Anticommutation bounds for the Kitaev–Heisenberg model on a trivalent cage of 2 triangles, 2 quadrilaterals, 2 pentagons and 3 hexagons

With Pauli matrices X, Y, Z on 14 sites, H is the sum of
YᵢYⱼ + ZᵢZⱼ on i–j = 1–6, 2–3, 4–5, 7–8, 9–13, 10–11, 12–14
XᵢXⱼ + ZᵢZⱼ on i–j = 1–3, 2–11, 4–14, 5–6, 7–10, 8–9, 12–13
XᵢXⱼ + YᵢYⱼ on i–j = 1–2, 3–4, 5–8, 6–7, 9–10, 11–12, 13–14
Bound its lowest eigenvalue E₀.

Bounds, including those on the stars' eigenvalues, are rounded outwards (lower ones down, upper ones up). Percentages come from the printed bounds.

The 42 terms alone give E₀ ≥ −42×1 = −42. If strings P anticommute in pairs, (Σ cP)² = Σ c². Split H into such groups, and add up their minima:
  Y₁Y₆ + Z₁Z₃ + X₁X₂ ≥ −√3
  Z₁Z₆ + X₅X₆ + Y₆Y₇ ≥ −√3
  Y₂Y₃ + X₂X₁₁ ≥ −√2
  Z₂Z₃ + X₁X₃ + Y₁Y₂ ≥ −√3
  Y₄Y₅ + Z₅Z₆ + X₅X₈ ≥ −√3
  Z₄Z₅ + X₄X₁₄ + Y₃Y₄ ≥ −√3
  Y₇Y₈ + Z₇Z₁₀ + X₆X₇ ≥ −√3
  Z₇Z₈ + X₈X₉ + Y₅Y₈ ≥ −√3
  Y₉Y₁₃ + Z₈Z₉ + X₉X₁₀ ≥ −√3
  Z₉Z₁₃ + X₁₂X₁₃ + Y₁₃Y₁₄ ≥ −√3
  Y₁₀Y₁₁ + Z₂Z₁₁ + X₁₁X₁₂ ≥ −√3
  Z₁₀Z₁₁ + X₇X₁₀ + Y₉Y₁₀ ≥ −√3
  Y₁₂Y₁₄ + Z₁₂Z₁₃ + X₁₃X₁₄ ≥ −√3
  Z₁₂Z₁₄ + Y₁₁Y₁₂ ≥ −√2
  Z₄Z₁₄ + X₃X₄ ≥ −√2
So E₀ ≥ −12×√3 − 3×√2 ≥ −25.028.

Halving some terms between two groups does better:
  0.5Y₁Y₆ + 0.5Z₁Z₃ + 0.5X₁X₂ ≥ −√0.75
  0.5Y₁Y₆ + 0.5Z₅Z₆ + 0.5X₆X₇ ≥ −√0.75
  0.5Z₁Z₆ + 0.5X₁X₃ + 0.5Y₁Y₂ ≥ −√0.75
  0.5Z₁Z₆ + 0.5X₅X₆ + 0.5Y₆Y₇ ≥ −√0.75
  0.5Y₂Y₃ + 0.5Z₁Z₃ + 0.5X₃X₄ ≥ −√0.75
  0.5Y₂Y₃ + 0.5Z₂Z₁₁ + 0.5X₁X₂ ≥ −√0.75
  0.5Z₂Z₃ + 0.5X₁X₃ + 0.5Y₃Y₄ ≥ −√0.75
  0.5Z₂Z₃ + 0.5X₂X₁₁ + 0.5Y₁Y₂ ≥ −√0.75
  0.5Y₄Y₅ + 0.5Z₄Z₁₄ + 0.5X₃X₄ ≥ −√0.75
  0.5Y₄Y₅ + 0.5Z₅Z₆ + 0.5X₅X₈ ≥ −√0.75
  0.5Z₄Z₅ + 0.5X₄X₁₄ + 0.5Y₃Y₄ ≥ −√0.75
  0.5Z₄Z₅ + 0.5X₅X₆ + 0.5Y₅Y₈ ≥ −√0.75
  0.5Y₇Y₈ + 0.5Z₇Z₁₀ + 0.5X₆X₇ ≥ −√0.75
  0.5Y₇Y₈ + 0.5Z₈Z₉ + 0.5X₅X₈ ≥ −√0.75
  0.5Z₇Z₈ + 0.5X₇X₁₀ + 0.5Y₆Y₇ ≥ −√0.75
  0.5Z₇Z₈ + 0.5X₈X₉ + 0.5Y₅Y₈ ≥ −√0.75
  0.5Y₉Y₁₃ + 0.5Z₈Z₉ + 0.5X₉X₁₀ ≥ −√0.75
  0.5Y₉Y₁₃ + 0.5Z₁₂Z₁₃ + 0.5X₁₃X₁₄ ≥ −√0.75
  0.5Z₉Z₁₃ + 0.5X₈X₉ + 0.5Y₉Y₁₀ ≥ −√0.75
  0.5Z₉Z₁₃ + 0.5X₁₂X₁₃ + 0.5Y₁₃Y₁₄ ≥ −√0.75
  0.5Y₁₀Y₁₁ + 0.5Z₂Z₁₁ + 0.5X₁₁X₁₂ ≥ −√0.75
  0.5Y₁₀Y₁₁ + 0.5Z₇Z₁₀ + 0.5X₉X₁₀ ≥ −√0.75
  0.5Z₁₀Z₁₁ + 0.5X₂X₁₁ + 0.5Y₁₁Y₁₂ ≥ −√0.75
  0.5Z₁₀Z₁₁ + 0.5X₇X₁₀ + 0.5Y₉Y₁₀ ≥ −√0.75
  0.5Y₁₂Y₁₄ + 0.5Z₄Z₁₄ + 0.5X₁₃X₁₄ ≥ −√0.75
  0.5Y₁₂Y₁₄ + 0.5Z₁₂Z₁₃ + 0.5X₁₁X₁₂ ≥ −√0.75
  0.5Z₁₂Z₁₄ + 0.5X₄X₁₄ + 0.5Y₁₃Y₁₄ ≥ −√0.75
  0.5Z₁₂Z₁₄ + 0.5X₁₂X₁₃ + 0.5Y₁₁Y₁₂ ≥ −√0.75
So E₀ ≥ −28×√0.75 ≥ −24.249.

Or split H into stars, each with half of each of one site's bonds. Their lowest eigenvalues are at least −1.708 for {1…14}, so E₀ ≥ −23.912.

From above, take a stabilizer state with Y₇Y₈ = Z₇Z₈ = X₁X₃ = Z₁Z₃ = X₂X₁₁ = Z₂Z₁₁ = X₄X₁₄ = Z₄Z₁₄ = X₅X₆ = Z₅Z₆ = X₁₂X₁₃ = Z₁₂Z₁₃ = X₉X₁₀ = Y₉Y₁₀ = −1. The other 28 terms average 0, as each anticommutes with one of these (Y₁Y₆ with X₁X₃, Z₁Z₆ with X₁X₃, Y₂Y₃ with X₁X₃, Z₂Z₃ with X₁X₃, Y₄Y₅ with X₄X₁₄, Z₄Z₅ with X₄X₁₄, Y₉Y₁₃ with X₁₂X₁₃, Z₉Z₁₃ with X₁₂X₁₃, …). So E₀ ≤ −14×1 = −14.

A Lanczos vector on 16,384 states certifies E₀ ≤ −19.72209. Relative to that upper bound, the groups are 23% off, the stars 21% and the stabilizer state 29%. A moment bound minimizes ⟨H⟩ requiring only ⟨O†O⟩ ≥ 0, for O in the span of 1 and:
  the 42 single Paulis (273 moments after symmetry): no gain over −42
  the 42 terms, knowing only which anticommute (Lovász): E₀ ≥ −24.249, 23% off
  the terms, with their true products (771 moments, 0.4 s): E₀ ≥ −22.486, 14% off
  + all strings on a site or bond (3759 moments, 12 s): E₀ ≥ −21.047, 6.7% off

Uncertified means of each type of term:
term | Lovász | last relaxation | a ground state
YY on 1–6, 2–3, 4–5, … | −0.577 | −0.537 | −0.606
ZZ on 1–6, 2–3, 4–5, … | −0.577 | −0.473 | −0.392
XX on 1–3, 2–11, 4–14, … | −0.577 | −0.484 | −0.345
ZZ on 1–3, 2–11, 4–14, … | −0.577 | −0.452 | −0.290
XX on 1–2, 3–4, 5–8, … | −0.577 | −0.512 | −0.509
YY on 1–2, 3–4, 5–8, … | −0.577 | −0.548 | −0.674